The 5gφ level of NHe⁸⁺ at R = 1 bohr

An electron in ℝ³ has H = −½Δ − 7/r_A − 2/r_B in atomic units, with A and B fixed 1 apart. In ξ = r_A+r_B and η = r_B−r_A, 5gφ has axial angular momentum m = 3, no node in ξ and one node in η. We enclose the 5gφ eigenvalue E.

Bounds are rounded outwards (lower ones down, upper ones up). Gaps and percentages come from the printed numbers, unless stated otherwise.

At R = 0 the level is the 5g state of charge 9, at −81/50. 4fφ and 5gφ never cross, so at large R they end at −49/32 (n = 4 on A) and −49/50 (n = 5 on A), 5gφ with parabolic numbers n₁ = 0, n₂ = 1. The united-atom series −81/50 + (63/6875)R² estimates −1.6108, without proof.

With E = −2p², 2r_Ar_B(H−E) splits into
X = −∂(ξ²−1)∂ + 9/(ξ²−1) + p²(ξ²−1) − 9ξ on ξ > 1 and Y = −∂(1−η²)∂ + 9/(1−η²) + p²(1−η²) − 5η on |η| < 1.
Let α be X's lowest eigenvalue, and β Y's second. Both grow with p, and they cancel at the p of 5gφ. So any p and λ with α ≥ λ ≥ −β prove E ≥ −2p², and the reverse inequalities prove the reverse.

For a lower bound take p = 0.9 and λ = −20.5, and put ν = 9/2p = 5 and x = 1.8(ξ−1). Expand in Laguerre functions, f = x^(3/2) e^(−x/2) Σ cₖLₖ⁽³⁾(x), whose squared norms go as the binomials C(k+3,3). X is the diagonal 3.6(k+2) − ν(ν−1) − 9, plus D†D with D = x d/dx + x/2 − 4, minus 8.1/(x+3.6). D†D is a sum of squares that link neighbouring k. The last term is −9/4 plus more squares, since f²x/(x+3.6) is the minimum of (f−d)² + xd²/3.6 over a second series d with coefficients dₖ. Dropping the squares that reach k ≥ 3 can only lower X + 20.5. It leaves a diagonal tail ≥ 7.25 and this form, exact in the proof and rounded here:
−3.55c₀² + 0.2c₁² + 36.5c₂² + (2.5c₀ + 4c₁)² + 4(1.5c₁ + 5c₂)² + 2.25(c₀ − d₀)² + 9(c₁ − d₁)² + 22.5(c₂ − d₂)² + 2.5(d₀ − d₁)² + 12.5(d₁ − d₂)².
Gaussian elimination, here and below on the exact form, gives the pivots 4.75 (d₀), 3.88 (c₀), 22.3 (d₁), 6.87 (c₁), 26.4 (d₂), 25.6 (c₂). Each negative one counts an eigenvalue under λ, and with no negative pivot, α ≥ −20.5.

On series Σ (2l+1)uₗPₗ⁽³⁾(η) of associated Legendre functions, Y − 20.5 has the form Σ C(l+3,6)[(2l+1)(l²+l−25.5)uₗ² + 5(l+4)(uₗ−uₗ₊₁)² + 0.81(l+4)(l+5)(uₗ−uₗ₊₂)²/(2l+3)]. Dropping the squares that reach l ≥ 8 leaves a tail ≥ 46.5 and this symmetric 5×5 band matrix:
l | diagonal | to l+1 | to l+2 | pivot
3 | −54.46 | −35 | −5.04 | −54.5
4 | 5.613 | −280 | −37.11 | 28.1
5 | 3088 | −1260 | −157.0 | 363
6 | 23515 | −4200 | – | 16193
7 | 100432 | – | – | 98880
With one negative pivot, β ≥ 20.5 and E ≥ −2(0.9)² ≥ −1.620.

For an upper bound keep every square, but set the coefficients with k ≥ 3 or l ≥ 8 to zero, which can only raise α and β. At p = 0.895, λ = −20.6 and ν = 900/179, X + 20.6 gives
−3.742c₀² − 0.6487c₁² + 34.18c₂² + (2.528c₀ + 4c₁)² + 4(1.528c₁ + 5c₂)² + 10(0.5279c₂)² + 2.25(c₀ − d₀)² + 9(c₁ − d₁)² + 22.5(c₂ − d₂)² + 2.514(d₀ − d₁)² + 12.57(d₁ − d₂)² + 37.71d₂²,
which is about −3.6 at (d₀, c₀, d₁, c₁, d₂, c₂) = (5, 12, −1, −5, 0, 1), so α < −20.6. Y − 20.6 gives Σ C(l+3,6)[(2l+1)(l²+l−25.6)uₗ² + 5(l+4)(uₗ−uₗ₊₁)² + 0.801025(l+4)(l+5)(uₗ−uₗ₊₂)²/(2l+3)]:
l | diagonal | to l+1 | to l+2 | pivot
3 | −55.22 | −35 | −4.984 | −55.2
4 | −1.098 | −280 | −36.70 | 21.1
5 | 3055 | −1260 | −155.3 | −579
6 | 23899 | −4200 | – | 29079
7 | 112971 | – | – | 112534
With 2 negative pivots, β < 20.6 and E < −1.602.

Keeping N Laguerre and L Legendre terms, and tuning p, gives these bounds on E. The spreads are the distances between the two bounds on α, and on β, at the true p.
N | L | α spread | β spread | lower | upper | gap/(−E) | time
0 | 0 | – | – | −2.44 | none | – | 6 ms
2 | 3 | 1 | 0.8 | −1.71 | −1.57 | 8.7% | 8 ms
3 | 5 | 0.01 | 0.0003 | −1.61023 | −1.60941 | 0.051% | 7 ms
4 | 5 | 6×10⁻⁵ | 0.0003 | −1.609847 | −1.609819 | 0.0017% | 8 ms
5 | 7 | 2×10⁻⁶ | 2×10⁻⁸ | −1.60982202 | −1.60982185 | 1.1×10⁻⁵% | 7 ms
The first row, with no squares, solves 8p + 4.5/p − 20.25/p² = −3.75. With long cuts but one whole group of squares omitted, the bound is −2.04 without 5(1−η) (27% too low), −1.79 without D†D (11% too low), −1.72 without the differences of the dₖ (6.8% too low) and −1.653 without p²(1−η²) (2.7% too low). The estimate −1.6108 was 0.061% too low.

Uncertified, the eigenfunctions of X and Y for 5gφ have ⟨ξ⟩ = 5.172, ⟨ξ²⟩ = 29.46, ⟨η⟩ = 0.023 and ⟨η²⟩ = 0.267. So ⟨1/r_A⟩ = 2(5.172 + 0.023)/(29.46 − 0.267) = 0.356, ⟨1/r_B⟩ = 2(5.172 − 0.023)/(29.46 − 0.267) = 0.353. Their unrounded values give ⟨−½Δ⟩ = 1.59 and, by the virial theorem, dE/dR = 0.022.

Going through the components of 5g, cuts that reach a gap of 0.01% before rounding give:
level | ξ, η nodes | p | N | L | E
5gσ | 0, 4 | 0.91 | 5 | 8 | [−1.6478, −1.6477]
5gπ | 0, 3 | 0.91 | 5 | 7 | [−1.6429, −1.6428]
5gδ | 0, 2 | 0.90 | 4 | 6 | [−1.6294, −1.6292]
5gφ | 0, 1 | 0.90 | 4 | 5 | [−1.6099, −1.6098]
5gγ | 0, 0 | 0.89 | 3 | 4 | [−1.5870, −1.5869]
This proves 5gσ < 5gπ < 5gδ < 5gφ < 5gγ.